Boundary terms in a cluster bound for the Hubbard model on the star lattice at n = 5/3

Spin-½ electrons move on an infinite two-dimensional lattice with sites A, B, C, D, E and F in each cell. Each cell's bonds, with the far end's cell offset in brackets, are of two types:
  α (in triangles): A–B, A–C, B–C, D–E, D–F, E–F, with t = 1
  β (between triangles): A–D, E–B(1,0), F–C(0,1), with t = 0.5
Each site has three bonds.

  H = −Σ_bonds t T_ij + Σ_sites U d_i,

with T_ij = Σ_σ (c†_iσ c_jσ + h.c.), n_i = n_i↑ + n_i↓ and d_i = n_i↑ n_i↓. Here U = 8. There are n = 5/3 electrons per site, or 10 per cell, and e is the ground-state energy per site.

Take the cluster A00 D00 E00 F00 C01, with sites numbered 1 to 5 in that order. Sites are named by position, so B10 is site B of cell (1,0). Which equalities between the means of equivalent operators raise its lower bound on e most, starting from equal weights?

Bounds are rounded outwards (lower ones down, upper ones up). Gaps and percentages come from the printed numbers.

Averaging a ground state over the lattice's symmetries keeps its energy and gives equivalent terms equal means. All sites are equivalent. So if a cluster operator h has the same total coefficient, for each type of term, as one cell of H − μ Σ n_i, then 6e − 10μ = ⟨h⟩, which is at least the lowest level λ of h over all sectors of particle number and Sᶻ. Each bound has its own best μ, and a cluster's means refer to a mixture of the lowest states of h with the right density. The cluster has the bonds α 23 24 34, β 12 45. Equal weights give
  h = −2(T_23 + T_24 + T_34) − 0.75(T_12 + T_45) + 9.6(d_1 + d_2 + d_3 + d_4 + d_5) − μ[1.2(n_1 + n_2 + n_3 + n_4 + n_5)],
and e ≥ 4.7258 at μ ≈ 9.74. The largest sector has 100 states. Some of the means that should agree are (uncertified)
  d_1 0.936, d_2 0.437, d_3 0.588;
  T_23 0.431, T_24 0.674;
  n_1 1.936, n_2 1.437, n_3 1.588.

Upper bounds come from trial states. Uncorrelated sites, filled at random so as to minimize just the on-site terms, have energy 16/3. A Hartree–Fock state (local spins up to 0.17, a net spin of 0.17 per site) gives e ≤ 4.8650. Separate strips holding 8/9 of the bonds, in matrix-product states of bond dimension 50, give e ≤ 4.8903. A gap is the distance from a lower bound to 4.8650, relative to the energy 16/3 − 4.8650 ≈ 0.4683 gained over the uncorrelated sites.

If operators O₁ and O₂ are equivalent in the lattice, a multiple of O₁ − O₂ may be added to h, and the best one forces ⟨O₁⟩ = ⟨O₂⟩. Below, operators are averaged over the permutations generated by (1 5)(2 4). For the five types of operator whose means disagree most, among simple ones on up to three orbitals, imposing just the most violated relation gives
  n_1 n_2 n_3 − n_1 n_2 n_4, with mean 0.561: e ≥ 4.7297;
  n_3 T_24 − n_2 T_34, with mean 0.504: e ≥ 4.7292;
  n_1 − n_2, with mean 0.499: e ≥ 4.8252;
  d_1 − d_2, with mean 0.499: e ≥ 4.8252;
  n_2 d_1 − n_1 d_2, with mean 0.498: e ≥ 4.8252.
Each step below makes such trials and keeps the best, reoptimizing all coefficients. An arrow is a translation, and ~ another symmetry.
step | O₁ | O₂ | their sites | ⟨O₁⟩, ⟨O₂⟩ before | both after | lower bound | its rise as a share of the starting gap
1 | n_1 | n_2 | A00 ~ D00 | 1.936, 1.437 | 1.722 | 4.8252 | 71%
2 | n_1 n_2 n_4 | n_1 n_2 n_3 | A00 D00 F00 ~ A00 D00 E00 | 4.966, 3.928 | 4.332 | 4.8333 | 5.8%
3 | n_1 T_24 | n_1 T_23 | A00 D00 F00 ~ A00 D00 E00 | 0.674, 0.663 | 0.666 | 4.8333 | 0%
4 | n_2 T_34 | n_3 T_24 | D00 E00 F00 ~ E00 D00 F00 | 0.502, 0.497 | 0.500 | 4.8333 | 0%

Steps 2, 3 and 4 bring in operators that h did not contain. Rounded to three decimals, the final certificate, at μ = 9.494, adds to h
  2.103(n_1 − n_2) + 0.072(n_1 n_2 n_4 − n_1 n_2 n_3) + 0.053(n_1 T_24 − n_1 T_23) + 0.037(n_2 T_34 − n_3 T_24).
With 0, 1, 2, … electrons the lowest levels are about 0.00, −16.20, −30.47, −40.97, −51.25, −59.58, −63.87, −65.11, −65.939, −65.941, −65.928. The proved minimum gives e ≥ [−65.9413 + 9.494 × 10]/6 ≥ 4.8331. A separate certificate, not shown, has less rounded coefficients, and its own minimum over all particle numbers gives 4.8333.

Optimizing the weights of H's terms imposes 5 relations and gives 4.8333. Whole families, with S_i the spin at i, P_ij = c†_i↑ c†_i↓ c_j↓ c_j↑ + h.c., X_ij = Σ_σ (c†_iσ c_jσ + h.c.) n_i,−σ, Y_ij = Σ_σ (c†_iσ c_jσ + h.c.)(n_i,−σ − n_j,−σ)², S_ij = ½ c†_i σ c_j + h.c. (σ being the Pauli matrices) and R_kij = c†_k↑ c†_k↓ (c_i↓ c_j↑ + c_j↓ c_i↑) + h.c., add next to nothing to that. The trials were of T_ij, n_i n_j, S_i·S_j, P_ij, X_ij, Y_ij, n_i d_j, d_i d_j, n_k T_ij, S_k·S_ij, R_kij, d_k T_ij, n_k n_i n_j, n_k S_i·S_j and d_k S_i·S_j, alone and in combination.

The gap 0.0317 of the best bound splits among the terms of H by the difference of their uncertified means:
term | coefficient per site | mean in the bound | in the best trial state | part of the gap
d_i | 8 | 0.6667 | 0.6667 | 0.000
T_ij on α bonds | −1 | 0.3333 | 0.3265 | 0.007
T_ij on β bonds | −0.25 | 0.6667 | 0.5674 | 0.025

Result: 4.8333 ≤ e ≤ 4.8650, a gap of 6.8%. The lower bound comes from the separate certificate for step 4.